Temple and Schur bounds for Mn₄ as a butterfly

All 4 sites are Mn³⁺ (s = 2). H = Σ J Sᵢ·Sⱼ over 5 bonds (model values, cm⁻¹):
J = 20 on 1–2
J = 10 on 2–3, 2–4
J = −5 on 1–3
J = −3 on 1–4
Bound E(S), the lowest energy of total spin S, and find the ground state's spin.

Bounds are rounded outwards (lower ones down, upper ones up), and the squared elements w and the terms of Schur's sum are rounded up. Errors and differences come from the printed numbers.

With S(…) summing spins, H is H₀ = −5 S₁·S(3,4) + 10 S(1,3,4)·S₂ plus V = 10 S₁·S₂ + 2 S₁·S₄. If S(3,4) and S(1,3,4) have spins a and b, H₀ has Kambe's levels ε = 2.5 a(a+1) − 7.5 b(b+1) + 5 S(S+1) − 15. Piece by piece,
  2 S₁·S(2,4) ≥ −2×2×(4 + 1) = −20
  8 S₁·S₂ ≥ −8×2×(2 + 1) = −48
Pairs in several pieces get their full J: 8 + 2 = 10 on 1–2. So V ≥ −20 − 48 = −68.

By Weyl, a sector's nth level is at least its nth ε − 68; ρ is this bound for n = 2. Its first Kambe state has ⟨H⟩ = η ≥ E, where each bond of V adds J × projection factors × the dot product of the groups it joins. V's squared elements w to other states follow from 6j symbols, and only nonzero ones are listed. Temple gives E ≥ η − Σw/(ρ − η) if η < ρ. The Schur complement gives E ≥ L if L < ρ and Σ w/(ε − 68 − L) ≤ η − L.

S = 4, 15 multiplets: (a, b) = (4, 6) at ε = −180, (3, 5) at −110, (4, 5) at −90, (2, 4) at −50, …
  η = −180 + 10×(1/3)×(−14) + 2×(1/2)×8 = −656/3, between −218.667 and −218.666, and ρ = −178.
  To (4, 5) at −90: w = 10²×208/99 < 210.2
  Temple: E ≥ −218.667 − 210.2/40.666 ≥ −223.84.
  Schur: L = −221.96 works, as 210.2/63.96 ≤ 3.287 ≤ 3.293.

S = 3, 17 multiplets: (a, b) = (3, 5) at ε = −150, (4, 5) at −130, (2, 4) at −90, (3, 4) at −75, …
  η = −150 + 10×(2/5)×(−12) + 2×(1/2)×6 = −192, and ρ = −198.
  To (4, 5) at −130: w = 2²×3 = 12
  To (3, 4) at −75: w = 10²×44/25 = 176
  Temple fails, as η ≥ ρ.
  Schur: L = −200.3 works, as 12/2.3 + 176/57.3 ≤ 5.218 + 3.072 = 8.29 ≤ 8.3.

S = 5, 10 multiplets: (a, b) = (4, 6) at ε = −130, (3, 5) at −60, (4, 5) at −40, (2, 4) at 0, …
  η = −130 + 10×(1/3)×(−9) + 2×(1/2)×8 = −152, and ρ = −128.
  To (4, 5) at −40: w = 10²×42/11 < 381.9
  Temple: E ≥ −152 − 381.9/24 ≥ −167.92.
  Schur: L = −159.43 works, as 381.9/51.43 ≤ 7.426 ≤ 7.43.

Diagonalization certifies −220.61513 ≤ E(4) ≤ −220.61512. Errors from that upper end, relative to η − E ≈ −218.666 + 220.61512 = 1.94912, with Schur and Ritz keeping the lowest Kambe states exactly:
  Weyl: ≥ −248 (1405%)
  Temple: ≥ −223.84 (165%)
  1 state: ≥ −221.96 (69%), ≤ −218.666 (100%)
  2 states: ≥ −221.96 (69%), ≤ −218.666 (100%)
  3 states: ≥ −220.640 (1.3%), ≤ −220.558 (2.9%)
  5 states: ≥ −220.640 (1.3%), ≤ −220.558 (2.9%)
  9 states: ≥ −220.61547 (0.018%), ≤ −220.6139 (0.063%)
Second-order perturbation theory, −218.666 − 210.2/90 ≈ −221.00, is too low by 20% of η − E.

For other spins Weyl gives E(2) ≥ −188 from (2, 4), E(1) ≥ −158 from (1, 3), E(6) ≥ −138 from (4, 6), and no less for the rest. So S = 4 is lowest, by between −200.3 + 220.61512 = 20.31512 and −192 + 220.61513 = 28.61513 cm⁻¹.